Eleven impenetrable particles of unequal masses

Point particles of masses 1, 1, 3, 1, 3, 3, 3, 1, 1, 6 and 6 keep that order in a hard box of length 1. H = −Σ(1/mᵢ)∂ᵢ², and ψ vanishes at every contact, so this is a billiard in an 11-simplex. Bound its ground energy E, in units of π².

Bounds are rounded outwards (lower ones down, upper ones up). Percentages come from the printed bounds.

Equal masses m are free fermions with E = 506/m, and adding mass lowers E, so 253/3 ≤ E ≤ 506.

Let s₀, …, s₁₁ be the gaps. Their product φ is positive, and its local energy Hφ/φ, whose minimum is a lower bound (Barta), is 2/(s₀s₁) + 2/(s₁s₂) + 2/(3s₂s₃) + 2/(s₃s₄) + 2/(3s₄s₅) + 2/(3s₅s₆) + 2/(3s₆s₇) + 2/(s₇s₈) + 2/(s₈s₉) + 1/(3s₉s₁₀) + 1/(3s₁₀s₁₁). Apply AM–GM with the weights (8, 7, 3, 8, 3, 5, 4, 7, 7, 2, 5)/59. The resulting monomial is least at s = (8, 15, 10, 11, 11, 8, 9, 11, 14, 9, 7, 5)/118, so π²E ≥ 8×59³/(5⁵·7²⁸·8³²·9²⁴·10¹⁰·11³³·12⁶·14¹⁴·15²⁰·30⁵)^(1/59), or E ≥ 168.0.

Dropping the kinetic energy of every (k + 1)-th particle turns it into a wall that may stand anywhere. A block between walls costs e/length², and by Hölder the blocks together cost at least (Σ∛e)³. Unequal blocks are triangles and tetrahedra, certified by finite elements. Their e and all cube roots are rounded down.

k | frozen particles | blocks' masses and e | cost
1 | 1, 3, 5, 7, 9, 11 | (1) 1; (1) 1; (3) 1/3; (1) 1; (6) 1/6 | (1 + 1 + 0.693 + 1 + 0.550)³ ≥ 76.38
1 | 2, 4, 6, 8, 10 | (1) 1; (3) 1/3; (3) 1/3; (3) 1/3; (1) 1; (6) 1/6 | (1 + 0.693 + 0.693 + 0.693 + 1 + 0.550)³ ≥ 99.18
2 | 1, 4, 7, 10 | (1, 3) 3.111; (3, 3) 5/3; (1, 1) 5; (6) 1/6 | (1.459 + 1.185 + 1.709 + 0.550)³ ≥ 117.8
2 | 2, 5, 8, 11 | (1) 1; (3, 1) 3.111; (3, 3) 5/3; (1, 6) 2.475 | (1 + 1.459 + 1.185 + 1.352)³ ≥ 124.7
2 | 3, 6, 9 | (1, 1) 5; (1, 3) 3.111; (3, 1) 3.111; (6, 6) 5/6 | (1.709 + 1.459 + 1.459 + 0.941)³ ≥ 172.6
3 | 1, 5, 9 | (1, 3, 1) 10.83; (3, 3, 1) 7.330; (6, 6) 5/6 | (2.212 + 1.942 + 0.941)³ ≥ 132.2
3 | 2, 6, 10 | (1) 1; (3, 1, 3) 7.028; (3, 1, 1) 10.12; (6) 1/6 | (1 + 1.915 + 2.163 + 0.550)³ ≥ 178.2
3 | 3, 7, 11 | (1, 1) 5; (1, 3, 3) 7.330; (1, 1, 6) 8.718 | (1.709 + 1.942 + 2.058)³ ≥ 186.0
3 | 4, 8 | (1, 1, 3) 10.12; (3, 3, 3) 14/3; (1, 6, 6) 5.220 | (2.163 + 1.671 + 1.734)³ ≥ 172.6

Each particle moves in k of its k + 1 rows, so E ≥ 76.38 + 99.18 ≥ 175.5, E ≥ (117.8 + 124.7 + 172.6)/2 ≥ 207.5 and E ≥ (132.2 + 178.2 + 186.0 + 172.6)/3 ≥ 223.0. From above, try Πsᵃ, with a power a for each gap.

gap | adjacent Σ1/m | a | Σ(1/m)/(2a − 1) | mean s
s₀ | 1 | 3/2 | 1/2 | 4/46 = 0.087
s₁ | 1 + 1 = 2 | 7/4 | 4/5 | 4.5/46 = 0.098
s₂ | 1 + 1/3 = 4/3 | 3/2 | 2/3 | 4/46 = 0.087
s₃ | 1/3 + 1 = 4/3 | 3/2 | 2/3 | 4/46 = 0.087
s₄ | 1 + 1/3 = 4/3 | 3/2 | 2/3 | 4/46 = 0.087
s₅ | 1/3 + 1/3 = 2/3 | 5/4 | 4/9 | 3.5/46 = 0.076
s₆ | 1/3 + 1/3 = 2/3 | 5/4 | 4/9 | 3.5/46 = 0.076
s₇ | 1/3 + 1 = 4/3 | 3/2 | 2/3 | 4/46 = 0.087
s₈ | 1 + 1 = 2 | 7/4 | 4/5 | 4.5/46 = 0.098
s₉ | 1 + 1/6 = 7/6 | 3/2 | 7/12 | 4/46 = 0.087
s₁₀ | 1/6 + 1/6 = 1/3 | 1 | 1/3 | 3/46 = 0.065
s₁₁ | 1/6 | 1 | 1/6 | 3/46 = 0.065

With Σ(2a + 1) = 46 and the fourth column's sum, Dirichlet's integral gives π²E ≤ 45×44×(1213/180)/4. A polynomial factor improves on it:

degree | terms | E ≤ | excess over 223.0 | time
0 | 1 | 338.0 | 52% | 10 ms
1 | 12 | 328.9 | 47% | 10 ms
2 | 78 | 306.1 | 37% | 30 ms
3 | 364 | 297.9 | 34% | 0.4 s

So 223.0 ≤ E ≤ 297.9, where the lower bound is that of k = 3. The last trial state has the mean gaps (0.083, 0.104, 0.091, 0.091, 0.091, 0.073, 0.074, 0.091, 0.104, 0.088, 0.060, 0.050).